An infinite flat honeycomb sheet of SnC, with a cell of 6.8 bohr and model ions

The sheet has two axes of 6.8 bohr at 120°, and each cell holds Sn at (1/3, 2/3, 0) and C at (2/3, 1/3, 0), given as two fractions of those axes and a height z in bohr. The atoms are clamped model ions, with Z = 4, r_c = 1.1 for Sn, and Z = 4, r_c = 0.74 for C. They repel as point charges, and attract an electron by −Z[erf(2r/r_c + 2) + erf(2r/r_c − 2)]/2r. Electrons, N = 8 per cell, move in all of three-dimensional space with kinetic energy p²/2 and repulsion 1/r (atomic units). Bound the ground-state energy per cell, e, in the limit of large periodic supercells.

Bounds are rounded outwards (lower ones down, upper ones up). Gaps and percentages come from the printed numbers.

From below. Replace the repulsion by erf(r/s)/r with s = 1.6, which is smaller and has a positive Fourier transform. Its energy then lies above its tangent at any reference charge (Onsager). Neutralize each ion by Gaussian clouds ∝ exp(−r²/w²), with the charges Sn 2.2 (w = 2.3) + 1.8 (w = 2.4); C 4 (w = 1.5). The electrons become independent, and a cloud of charge q adds q erf(r/√(w² + s²))/r to its ion's potential, which makes it short-ranged:

r | 0.5 | 1 | 2 | 3 | 4
Sn | 1.1 | −0.067 | −0.62 | −0.18 | −0.046
C | 0.59 | −1.4 | −0.39 | −0.071 | −0.0099

The constants per cell are −N/(s√π) = −2.821 for the electrons' self-energy, −5.849 for the clouds', and 1.094 from the leftover repulsions Σqq′ erfc(d/√(w² + w′² + s²))/d between sites at distance d. They come from these pairs, at unrounded d:

pair | d | number per cell | energy
Sn–C | 3.926 | 3 | 1.025
Sn–Sn | 6.800 | 3 | 0.064
C–C | 6.800 | 3 | 0.002
Sn–C | 7.852 | 3 | 0.003
others | – | – | 7×10⁻⁵

Neumann walls can only lower the levels, so cut space at a centred slab of thickness 12. Outside it the potential exceeds −0.0021, so nothing there lies below the Fermi level, −0.0495. Each screened ion's potential is negative from the walls on, so adding its mirror images lowers the potential inside and makes it periodic. Those bands are certified with 2293 cosine and plane waves, where a Schur complement for the others costs 0.00066, and on 100 k-points, where concavity in k costs 0.015. With both allowances they sum to at least −2.344, and the occupied ones, with all but the farthest waves' part of that complement, are:

band | parity | near k = 0 | sampled range | electrons | energy
1 | even in z | −0.620 | −0.620 to −0.561 | 2 | −1.166
2 | even in z | −0.110 | −0.349 to −0.110 | 2 | −0.592
3 | even in z | −0.110 | −0.250 to −0.110 | 2 | −0.363
4 | odd in z | −0.168 | −0.168 to −0.049 | 1.98 | −0.205
5 | even in z | −0.073 | −0.073 to 0.150 | 0.02 | −0.001
The energies total −2.327. Concavity, the farthest waves and rounding take off another 0.017.

From above. Take Bloch orbitals that vanish on the walls (2154 waves, periodic parts frozen around each of 36 k-points). Confining the electric field to the slab can only raise its energy (Thomson), which bounds the electrostatics by an Ewald sum over mirror images, whose cores only repel. The freezing damps exchange at separation r by no more than a factor 1 − (r/19)², and what lies beyond is negative and dropped.

trial state | kinetic | ions and Hartree ≤ | exchange ≤ | e ≤ | time
unpolarized | 3.255 | −8.852 | −2.131 | −7.72 | 16 s

The lower bound depends on the clouds as follows, each with its own s. The sums list the three constants in the order above, and gaps are relative to the trial state's exchange energy.

clouds | s | constants + bands | e ≥ | gap to −7.72, over 2.131 | time
points (w = 0) | 2.3 | −1.962 − 7.850 + 0.193 − 1.532 | −11.16 | 161% | 6 s
Sn 4 (w = 2.4); C 4 (w = 1.5) | 1.6 | −2.821 − 5.803 + 1.151 − 2.447 | −9.92 | 103% | 6 s
Sn 2.2 (w = 2.3) + 1.8 (w = 2.4); C 4 (w = 1.5) | 1.6 | −2.821 − 5.849 + 1.094 − 2.344 | −9.92 | 103% | 6 s

At fixed clouds, s trades two losses, measured here in the best trial state: the dropped repulsion erfc(r/s)/r, mirror images included, and the energy of the density's fluctuations about its mean.

s | dropped repulsion | fluctuations | constants + bands | e ≥
0.72 | 0.173 | 4.29 | −6.269 − 6.690 + 0.688 − 0.555 | −12.83
1.1 | 0.414 | 2.28 | −4.103 − 6.361 + 0.822 − 1.017 | −10.66
1.6 | 0.892 | 1.21 | −2.821 − 5.849 + 1.094 − 2.344 | −9.92
2 | 1.39 | 0.809 | −2.257 − 5.427 + 1.394 − 3.803 | −10.10
2.4 | 1.99 | 0.574 | −1.881 − 5.023 + 1.769 − 5.438 | −10.58

The walls can also be moved in. The spreads are the electrons' uncertified rms z.

slab | potential outside ≥ | e ≥ (Neumann) | spread | e ≤ (Dirichlet) | spread
7 | −0.13 | −10.08 | some at the floor | −7.49 | 1.23
10 | −0.012 | −9.94 | 1.47 | −7.70 | 1.40
12 | −0.0021 | −9.92 | 1.46 | −7.72 | 1.44

So −9.92 ≤ e ≤ −7.72, a gap of 0.275 per electron. Per cell it is 103% of the trial exchange energy and 28% of the upper bound's size. Narrowing the slab to 7 costs 0.16 below and 0.23 above, and there the proved floor outside, which is not sharp, limits the Fermi level. At s = 1.6 the two losses make up 40.5% and 55.0% of the gap, and the band sum's allowances 0.7%, which leaves 3.8% for the rest.